The binding threshold of a sum of exponentials

(a) A particle in three dimensions has H = −∇² + V with V = gP and P = e^(−r) − (5/2)e^(−3r) (ħ²/2m = 1). Enclose the coupling g* > 0 above which it has a negative level.
(b) As in (a), with P = e^(−r) − 3e^(−3r).
(c) As in (a), with P = e^(−r) − 4e^(−3r).

Bounds are rounded outwards (lower ones down, upper ones up). Gaps and percentages come from the rounded numbers as printed.

(a) A lowest bound state would be nodeless, and so lie among s states. On u = rψ, with u(0) = 0, H acts as −u″ + Vu. Put z = 1 − e^(−r) ∈ (0, 1), so that z′ = 1 − z and P = −3/2 + 13z/2 − 15z²/2 + 5z³/2. For real W(r), integrating ‖u′ + Wu‖² by parts gives H = A†A + U, with A = d/dr + W and U = V + W′ − W² (it is enough to treat u that vanish near r = 0). As A†A ≥ 0, H ≥ inf U, and a number lies under U if the difference can be written with no negative term. If U ≥ 0 at some g, nothing binds there or at any smaller g.

At g = 29, W = −1/z + 4 − 3z has
  W′ = 1/z² − 1/z − 3 + 3z and W² = 1/z² − 8/z + 22 − 24z + 9z²
  zU = 7 − 137z/2 + 431z²/2 − 453z³/2 + 145z⁴/2 = (1 − z)[(z − 1/4)²(439/4 − 145z/2) + 8(z − 67/512)² + 119/32768] ≥ 0
so g* ≥ 29.

At g = 53, W = −1/z + 2 + 14z − 15z² has
  W′ = 1/z² − 1/z + 14 − 44z + 30z² and W² = 1/z² − 4/z − 24 + 86z + 136z² − 420z³ + 225z⁴
  zU = 3 − 83z/2 + 429z²/2 − 1007z³/2 + 1105z⁴/2 − 225z⁵ = (1 − z)[(z − 1/5)²[225(z − 19/36)² + 1325/144] + (1/8)(1 − z)²] ≥ 0
so g* ≥ 53.

Take u = (1 + 5z)φ with φ = z e^(−5r). Averaging over the normalized φ², ⟨zⁿ⁺¹⟩/⟨zⁿ⟩ = (n + 3)/(n + 13), so ⟨1/z²⟩ = 66, ⟨1/z⟩ = 6, ⟨z⟩ = 3/13, ⟨z²⟩ = 6/91, ⟨z³⟩ = 2/91, ⟨z⁴⟩ = 3/364 and ⟨z⁵⟩ = 3/884. Then
  kinetic = ⟨1/z² + 8/z − 54 − 280z + 1225z²⟩ = 66 + 48 − 54 − 840/13 + 1050/13 = 990/13
  potential/g = ⟨−3/2 − 17z/2 + 20z² + 90z³ − 325z⁴/2 + 125z⁵/2⟩ = −3/2 − 51/26 + 120/91 + 180/91 − 75/56 + 375/1768 = −615/476
so it binds once g > (990/13)/(615/476) = 31416/533, and g* ≤ 31416/533 < 58.95.

So 53.00 ≤ g* ≤ 58.95, a gap of 10% of g* itself. Numerically (uncertified) g* ≈ 58.465. On the same scale the lower bounds 29.00 and 53.00 miss it by 50% and 9.3%, and the upper by 0.83%.

(b) Put z = 1 − e^(−r) ∈ (0, 1), so that z′ = 1 − z and P = −2 + 8z − 9z² + 3z³.

At g = 16, W = −1/z + 4 − 3z has
  W′ = 1/z² − 1/z − 3 + 3z and W² = 1/z² − 8/z + 22 − 24z + 9z²
  zU = 7 − 57z + 155z² − 153z³ + 48z⁴ = (1 − z)[(z − 1/3)²(55 − 48z) + 18(z − 2/9)²] ≥ 0
so g* ≥ 16.

At g = 30, W = −1/z + 3/2 + 23z/2 − 12z² has
  W′ = 1/z² − 1/z + 23/2 − 71z/2 + 24z² and W² = 1/z² − 3/z − 83/4 + 117z/2 + 385z²/4 − 276z³ + 144z⁴
  zU = 2 − 111z/4 + 146z² − 1369z³/4 + 366z⁴ − 144z⁵ = (1 − z)[(z − 1/5)²[144(z − 137/240)² + 723/400] + 127/2500 + 159z/500] ≥ 0
so g* ≥ 30.

Take u = (1 + 3z)φ with φ = z e^(−4r). Averaging over the normalized φ², ⟨zⁿ⁺¹⟩/⟨zⁿ⟩ = (n + 3)/(n + 11), so ⟨1/z²⟩ = 45, ⟨1/z⟩ = 5, ⟨z⟩ = 3/11, ⟨z²⟩ = 1/11, ⟨z³⟩ = 5/143, ⟨z⁴⟩ = 15/1001 and ⟨z⁵⟩ = 1/143. Then
  kinetic = ⟨1/z² + 2/z − 35 − 36z + 324z²⟩ = 45 + 10 − 35 − 108/11 + 324/11 = 436/11
  potential/g = ⟨−2 − 4z + 21z² + 21z³ − 63z⁴ + 27z⁵⟩ = −2 − 12/11 + 21/11 + 105/143 − 135/143 + 27/143 = −172/143
so it binds once g > (436/11)/(172/143) = 1417/43, and g* ≤ 1417/43 < 32.96.

So 30.00 ≤ g* ≤ 32.96, a gap of 9.0% of g* itself. Numerically (uncertified) g* ≈ 32.756. On the same scale the lower bounds 16.00 and 30.00 miss it by 51% and 8.4%, and the upper by 0.62%.

(c) Put z = 1 − e^(−r) ∈ (0, 1), so that z′ = 1 − z and P = −3 + 11z − 12z² + 4z³.

At g = 8, W = −1/z + 3 − 2z has
  W′ = 1/z² − 1/z − 2 + 2z and W² = 1/z² − 6/z + 13 − 12z + 4z²
  zU = 5 − 39z + 102z² − 100z³ + 32z⁴ = (1 − z)[(z − 1/3)²(131/3 − 32z) + 3(z − 2/9)²] ≥ 0
so g* ≥ 8.

At g = 14, W = −1/z + 3/2 + 15z/2 − 8z² has
  W′ = 1/z² − 1/z + 15/2 − 47z/2 + 16z² and W² = 1/z² − 3/z − 51/4 + 77z/2 + 129z²/4 − 120z³ + 64z⁴
  zU = 2 − 87z/4 + 92z² − 737z³/4 + 176z⁴ − 64z⁵ = (1 − z)[(z − 1/4)²[64(z − 5/8)² + 2] + (5/4)(z − 1/2)²] ≥ 0
so g* ≥ 14.

Take u = (1 + 3z)φ with φ = z e^(−3r). Averaging over the normalized φ², ⟨zⁿ⁺¹⟩/⟨zⁿ⟩ = (n + 3)/(n + 9), so ⟨1/z²⟩ = 28, ⟨1/z⟩ = 4, ⟨z⟩ = 1/3, ⟨z²⟩ = 2/15, ⟨z³⟩ = 2/33, ⟨z⁴⟩ = 1/33 and ⟨z⁵⟩ = 7/429. Then
  kinetic = ⟨1/z² + 4/z − 26 − 60z + 225z²⟩ = 28 + 16 − 26 − 20 + 30 = 28
  potential/g = ⟨−3 − 7z + 27z² + 31z³ − 84z⁴ + 36z⁵⟩ = −3 − 7/3 + 18/5 + 62/33 − 28/11 + 84/143 = −1296/715
so it binds once g > 28/(1296/715) = 5005/324, and g* ≤ 5005/324 < 15.45.

So 14.00 ≤ g* ≤ 15.45, a gap of 9.5% of g* itself. Numerically (uncertified) g* ≈ 15.316. On the same scale the lower bounds 8.00 and 14.00 miss it by 48% and 8.6%, and the upper by 0.87%.